What does it cost to align the spins of Th¹⁸⁺?

The thorium ion Th¹⁸⁺ has 72 electrons and a fixed nucleus, with H = Σᵢ(−½∇ᵢ² − 90/rᵢ) + W (continuum, nonrelativistic, atomic units), where W sums 1/rᵢⱼ over 2556 pairs. Bound the lowest energy E(S) at total spin S = 0, 5, 11, 16, 22, 27, 31, 35 and 36, and compare it with the ground state's, E₀.

Bounds, including those on the percentage cost of full polarization, are rounded outwards (lower ones down, upper ones up). Gaps and percentages come from the printed numbers.

The Hartree–Fock determinant [Xe] 4f¹⁴ 5d⁴ ⁵D gives E₀ ≤ −24253. A multiplet of spin S or more has a component with 36 + S electrons up and 36 − S down, which fill levels separately. Without W, shell n holds n² of each at −4050/n²:

S | up, by shell | down, by shell | Σ 1/(2n²) | E(S) ≥
0 | 1 + 4 + 9 + 16 + 6 | 1 + 4 + 9 + 16 + 6 | 106/25 | −34344
5 | 1 + 4 + 9 + 16 + 11 | 1 + 4 + 9 + 16 + 1 | 106/25 | −34344
11 | 1 + 4 + 9 + 16 + 17 | 1 + 4 + 9 + 11 | 3347/800 | −33889
16 | 1 + 4 + 9 + 16 + 22 | 1 + 4 + 9 + 6 | 1651/400 | −33433
22 | 1 + 4 + 9 + 16 + 25 + 3 | 1 + 4 + 9 | 97/24 | −32738
27 | 1 + 4 + 9 + 16 + 25 + 8 | 1 + 4 + 4 | 23/6 | −31050
31 | 1 + 4 + 9 + 16 + 25 + 12 | 1 + 4 | 11/3 | −29700
35 | 1 + 4 + 9 + 16 + 25 + 16 | 1 | 29/9 | −26100
36 | 1 + 4 + 9 + 16 + 25 + 17 | 0 | 197/72 | −22163

This already excludes S = 36 for the ground state. Smearing the 72 electrons to Gaussians of width s lowers their repulsion, and their difference from a screening charge (charges q shaped like exp(−r²/a²)) has a positive Coulomb energy. Dropping that square gives Onsager's inequality W ≥ Σᵢu(rᵢ) − D, with u(r) = maxₛ[Σq erf(r/√(a² + s²))/r − 1/(√(2π)s)] and D = ΣΣqq′/√(π(a² + a′²)). That leaves independent electrons, whose lowest levels we add up. In −½∇² − 90/r + u with no condition on the spin, (q, a) = (3.3, 0.022), (13.7, 0.08), (31.8, 0.24), (22.9, 0.56) gives D ≤ 8363.98 and, per electron, the lower bounds 1s² −3571.97, 2s² −633.51, 2p⁶ −614.91, 3s² −170.70, 3p⁶ −161.20, 3d¹⁰ −142.93, 4s² −53.54, 4p⁶ −49.08, 4d¹⁰ −40.64, 4f¹⁴ −28.95, 5s² −21.57, 5p⁶ −19.74, 5d⁴ −16.43, so E₀ ≥ −16278.88 − 8363.98 ≥ −24643.

Refitting the screening for each S, and taking a determinant of that spin, brackets each excitation energy:

S | determinant | E(S) ≤ | E(S) ≥ | E(S) − E₀
0 | [Xe] 4f¹⁴ 5d⁴ | −24253 | −24643 | 0 to 390
5 | [Kr] 4d¹⁰ 4f¹⁴ 5s² 5p³ 5d⁵ 5f² | −24237 | −24625 | 0 to 406
11 | [Kr] 4d¹⁰ 4f⁹ 5s 5p³ 5d⁵ 5f⁷ 6s | −24145 | −24522 | 0 to 498
16 | [Kr] 4d⁷ 4f⁷ 5s 5p³ 5d⁵ 5f⁷ 5g² 6s 6p³ | −23999 | −24362 | 0 to 644
22 | [Ar] 3d¹⁰ 4s 4p³ 4d⁵ 4f⁷ 5s 5p³ 5d⁵ 5f⁷ 5g⁸ 6s 6p³ | −23736 | −24080 | 173 to 907
27 | [Ar] 3d⁵ 4s 4p³ 4d⁵ 4f⁷ 5s 5p³ 5d⁵ 5f⁷ 5g⁹ 6s 6p³ 6d⁴ | −22970 | −23282 | 971 to 1673
31 | [Ne] 3s 3p³ 3d⁵ 4s 4p³ 4d⁵ 4f⁷ 5s 5p³ 5d⁵ 5f⁷ 5g⁹ 6s 6p³ 6d⁵ 6f³ | −22230 | −22510 | 1743 to 2413
35 | 1s² 2s 2p³ 3s 3p³ 3d⁵ 4s 4p³ 4d⁵ 4f⁷ 5s 5p³ 5d⁵ 5f⁷ 5g⁹ 6s 6p³ 6d⁵ 6f⁷ | −19528 | −19746 | 4507 to 5115
36 | 1s 2s 2p³ 3s 3p³ 3d⁵ 4s 4p³ 4d⁵ 4f⁷ 5s 5p³ 5d⁵ 5f⁷ 5g⁹ 6s 6p³ 6d⁵ 6f⁷ 7s | −15851 | −16035 | 8218 to 8792

Here are the certificates for four of these rows. For S = 16, (q, a) = (3.4, 0.022), (13.3, 0.08), (26.6, 0.22), (28.2, 0.65) and D ≤ 7690.75 (the unrounded sum of self-energies near 210, 882, 1283, 488 and cross terms near 615, 462, 166, 1705, 646, 1233). For S = 22, (q, a) = (2.7, 0.02), (10.2, 0.067), (23.9, 0.18), (34.4, 0.61) and D ≤ 7359.07 (the unrounded sum of self-energies near 145, 619, 1266, 774 and cross terms near 444, 402, 172, 1432, 645, 1459). For S = 31, (q, a) = (2.9, 0.021), (10.7, 0.071), (22.3, 0.24), (35.3, 0.68) and D ≤ 6237.26 (the unrounded sum of self-energies near 160, 643, 827, 731 and cross terms near 473, 303, 170, 1076, 623, 1232). For S = 36, (q, a) = (3.2, 0.034), (12.1, 0.12), (27.4, 0.33), (29, 0.82) and D ≤ 5257.32 (the unrounded sum of self-energies near 120, 487, 908, 409 and cross terms near 350, 298, 128, 1065, 478, 1014). Lower bounds on the filled levels:

subshell | S = 16 | S = 22 | S = 31 | S = 36
1s | 1↑ 1↓ −3583.92 | 1↑ 1↓ −3594.79 | 1↑ 1↓ −3640.11 | 1↑ −3739.81
2s | 1↑ 1↓ −646.80 | 1↑ 1↓ −655.50 | 1↑ 1↓ −694.57 | 1↑ −745.91
2p | 3↑ 3↓ −628.11 | 3↑ 3↓ −637.13 | 3↑ 3↓ −677.62 | 3↑ −736.40
3s | 1↑ 1↓ −183.36 | 1↑ 1↓ −190.05 | 1↑ −215.32 | 1↑ −236.62
3p | 3↑ 3↓ −173.94 | 3↑ 3↓ −180.83 | 3↑ −207.34 | 3↑ −230.85
3d | 5↑ 5↓ −155.93 | 5↑ 5↓ −163.22 | 5↑ −192.78 | 5↑ −219.58
4s | 1↑ 1↓ −62.71 | 1↑ −66.77 | 1↑ −78.32 | 1↑ −87.27
4p | 3↑ 3↓ −58.29 | 3↑ −62.43 | 3↑ −74.34 | 3↑ −83.94
4d | 5↑ 2↓ −50.02 | 5↑ −54.30 | 5↑ −67.10 | 5↑ −77.45
4f | 7↑ −38.88 | 7↑ −43.47 | 7↑ −57.88 | 7↑ −68.04
5s | 1↑ −25.43 | 1↑ −26.84 | 1↑ −31.62 | 1↑ −35.37
5p | 3↑ −23.46 | 3↑ −24.85 | 3↑ −29.64 | 3↑ −33.55
5d | 5↑ −19.88 | 5↑ −21.22 | 5↑ −26.05 | 5↑ −30.03
5f | 7↑ −15.35 | 7↑ −16.60 | 7↑ −21.39 | 7↑ −25.01
5g | 2↑ −10.83 | 8↑ −11.90 | 9↑ −15.78 | 9↑ −18.72
6s | 1↑ −12.94 | 1↑ −13.50 | 1↑ −15.13 | 1↑ −16.51
6p | 3↑ −12.07 | 3↑ −12.62 | 3↑ −14.21 | 3↑ −15.59
6d | empty | empty | 5↑ −12.55 | 5↑ −13.86
6f | empty | empty | 3↑ −10.45 | 7↑ −11.50
7s | empty | empty | empty | 1↑ −9.39

So E(16) ≥ −16670.69 − 7690.75 ≥ −24362, E(22) ≥ −16720.74 − 7359.07 ≥ −24080, E(31) ≥ −16272.72 − 6237.26 ≥ −22510 and E(36) ≥ −10776.80 − 5257.32 ≥ −16035. As −24080 > −24253, every ground state of Th¹⁸⁺ has S ≤ 21. S = 16 is not excluded: its determinant is 254 above the best one, but its gap is 363. Between neighbouring rows the bounds prove E(22) < E(27), E(27) < E(31), E(31) < E(35) and E(35) < E(36).

Each gap, split by evaluating the steps in the determinant, against its exchange energy X (uncertified):

S | gap | smearing loss | dropped square | the rest | X | gap/X
0 | 390 | 169 | 218 | 3 | 403 | 0.97
5 | 388 | 168 | 217 | 3 | 404 | 0.96
11 | 377 | 163 | 211 | 3 | 398 | 0.95
16 | 363 | 156 | 204 | 3 | 392 | 0.93
22 | 344 | 147 | 194 | 3 | 392 | 0.88
27 | 312 | 131 | 178 | 3 | 375 | 0.83
31 | 280 | 117 | 161 | 2 | 369 | 0.76
35 | 218 | 88 | 128 | 2 | 342 | 0.64
36 | 184 | 67 | 114 | 3 | 319 | 0.58

From S = 0 to 36 the antiparallel pairs, which no Fermi hole keeps apart, go from 1296 to 0, and the smearing loss from 42% to 21% of X. Full polarization costs between 33.8% and 35.7% of the total binding energy.